Is there a gap in a qubit chain with the moves 001 ↔ 011, 010 ↔ 111 and 100 ↔ 101?

Each site of an infinite chain has the states |0⟩, |1⟩, and H = Σhᵢ, where hᵢ acts on 3 consecutive sites as 2P₁ + 2P₂ + 3P₃ + P₄, with orthogonal projectors on
P₁: 2|001⟩ − |011⟩
P₂: |010⟩ − 3|111⟩
P₃: |100⟩ − |101⟩
P₄: |110⟩
Bound Δ, the infimum of the positive spectrum over all finite defects and domain walls between zero-energy states.

All bounds are rounded outwards (lower ones down, upper ones up). The percentage width comes from the printed bounds, as does the percentage after “at least”, which is rounded down.

Up to period 3, the repeating pattern on which no term acts is 0.

Upper bounds. H maps a finite defect in such patterns only to other shapes and positions of it, and any positive level among these is at least Δ (z is the Bloch phase per step, tried at ±1). A search of hundreds of defects for low levels gave this example:
- …000 11010101 000… reaches more than 1000 shapes. Keeping 3, 10, 40, 200, 1000 of them, always adding the narrowest neighbour (widths up to 8, 8, 8, 9, 11), and minimizing ⟨H²⟩/⟨H⟩, which ignores zero modes, gives Δ ≤ 5.99, 1.85, 1.61, 1.56, 1.54, the last at z = 1.

On 4 sites, h₁+h₂ splits the strings on which it acts into connected classes:
0001 0010 0011 0110 0111: [[8,0,−4,0,0], [0,9,0,−4,−3], [−4,0,10,0,−4], [0,−4,0,7,0], [0,−3,−4,0,11]]/5, characteristic polynomial 625x⁵ − 5625x⁴ + 18700x³ − 28250x² + 19068x − 4608, eigenvalues 0.579, 0.873, 1.79, 2.50, …
0100 0101 1000 1010 1110 1111: [[17,−15,0,0,−6,0], [−15,17,0,0,0,−6], [0,0,15,−15,0,0], [0,0,−15,17,0,−6], [−6,0,0,0,28,0], [0,−6,0,−6,0,36]]/10, characteristic polynomial 500x⁶ − 6500x⁵ + 31530x⁴ − 68320x³ + 58402x² − 6630x + 81, eigenvalues 0.0139, 0.117, 2.48, 2.90, …
1001 1011: [[31,−23], [−23,19]]/10, characteristic polynomial 5x² − 25x + 3, eigenvalues (25 − √565)/10, (25 + √565)/10
1100 1101: [[5,−3], [−3,5]]/2, eigenvalues 1, 4

On 5 sites, h₁+h₂+h₃ has these classes:
the 29 strings connected to 00001: eigenvalues 0.139, 0.223, 0.256, 0.627, …
11001 11011: [[41,−23], [−23,29]]/10, characteristic polynomial 5x² − 35x + 33, eigenvalues (35 − √565)/10, (35 + √565)/10

A short certificate, checked exactly, is M = 0.21{h₁,h₂} + 0.2{h₂,h₃} + 0.33{h₃,h₄} + 0.26{h₄,h₅} + 0.1{h₁,h₃} + 0.1{h₂,h₄} + 0.8{h₃,h₅} + 0.2{h₁,h₄} + 0.8{h₂,h₅} + {h₁,h₅} + ΣᵢΣ_P aᵢ(P) g(P) Pᵢ ≥ 0, where h = Σg(P) P:
projector | g | a₁, a₂, a₃, a₄, a₅ | g − Σa
P₁ | 2 | 0.05, 0.2, 0.7, 0.43, 0.14 | 0.48
P₂ | 2 | 0.55, 0.35, 0.9, 0, −0.28 | 0.48
P₃ | 3 | 0.4, 0.2, 1.5, 0.15, 0.27 | 0.48
P₄ | 1 | 0, 0.4, 0.5, 0.1, −0.48 | 0.48
The anticommutators have total weight 1 at each distance up to 4, as in H², and farther terms commute and have products ≥ 0. So the translates of M add up to at most H² − 0.48H, and Δ ≥ 0.48.

Lower bounds. Let εₘ be the least nonzero level of m consecutive terms with open ends. Terms more than 2 apart commute, so their products are ≥ 0, and ‖h‖ ≤ 3. Squaring the block and adding its translates, as Knabe did, then gives Δ ≥ (mεₘ − 2² × 3)/(m − 2), which no length below makes positive. More flexibly, a semidefinite program makes Σᵢⱼhᵢhⱼ/(m − |i − j|) − γΣhᵢ/m + Y⊗1 − 1⊗Y ≥ 0 on the block, where Y acts on the excited states of m − 1 terms, within each class of strings that they connect. Over all translates Y cancels and only distant products are missing, so H² ≥ γH and Δ ≥ γ.
m | largest matrix | εₘ ≥ | in the class of | unknowns in Y | γ | seconds
3 | 29 | 0.1386 | 00001 | 42 | 0.446 | 0.04
4 | 63 | 0.2458 | 000001 | 438 | 0.813 | 0.1
5 | 127 | 0.3291 | 0000001 | 2016 | 1.20 | 3
6 | 255 | 0.3569 | 00000001 | 8128 | 1.35 | 107

What mattered at m = 4. Each version of that inequality is limited by a worst block state (uncertified), whose products at distance 0, 1, … add up to about the best γ, in units of its energy. With Y = 0 it has 31, 17, 41, 11% of its energy on successive terms, whereas Y forces equal shares.
version | % of its energy in the leading parts of h | products by distance | γ
Y = 0 | P₃: 65, P₂: 18, P₁: 12, P₄: 5 | 2.598, −0.451, −3.845, 0.145 | none
no products beyond distance 2 | P₁: 55, P₄: 24, P₃: 17, P₂: 4 | 1.920, −0.762, −0.519 | 0.639
full | P₁: 58, P₄: 21, P₃: 18, P₂: 3 | 1.967, −0.758, −0.525, 0.129 | 0.813

So 1.35 ≤ Δ ≤ 1.54, a width of 12% of the upper bound. The level ε₆ ≤ 0.3570, with 23, 10, 45, 9, 11, 2% of its energy on successive terms, lies at least 73% below Δ: the ends put it inside the bulk gap.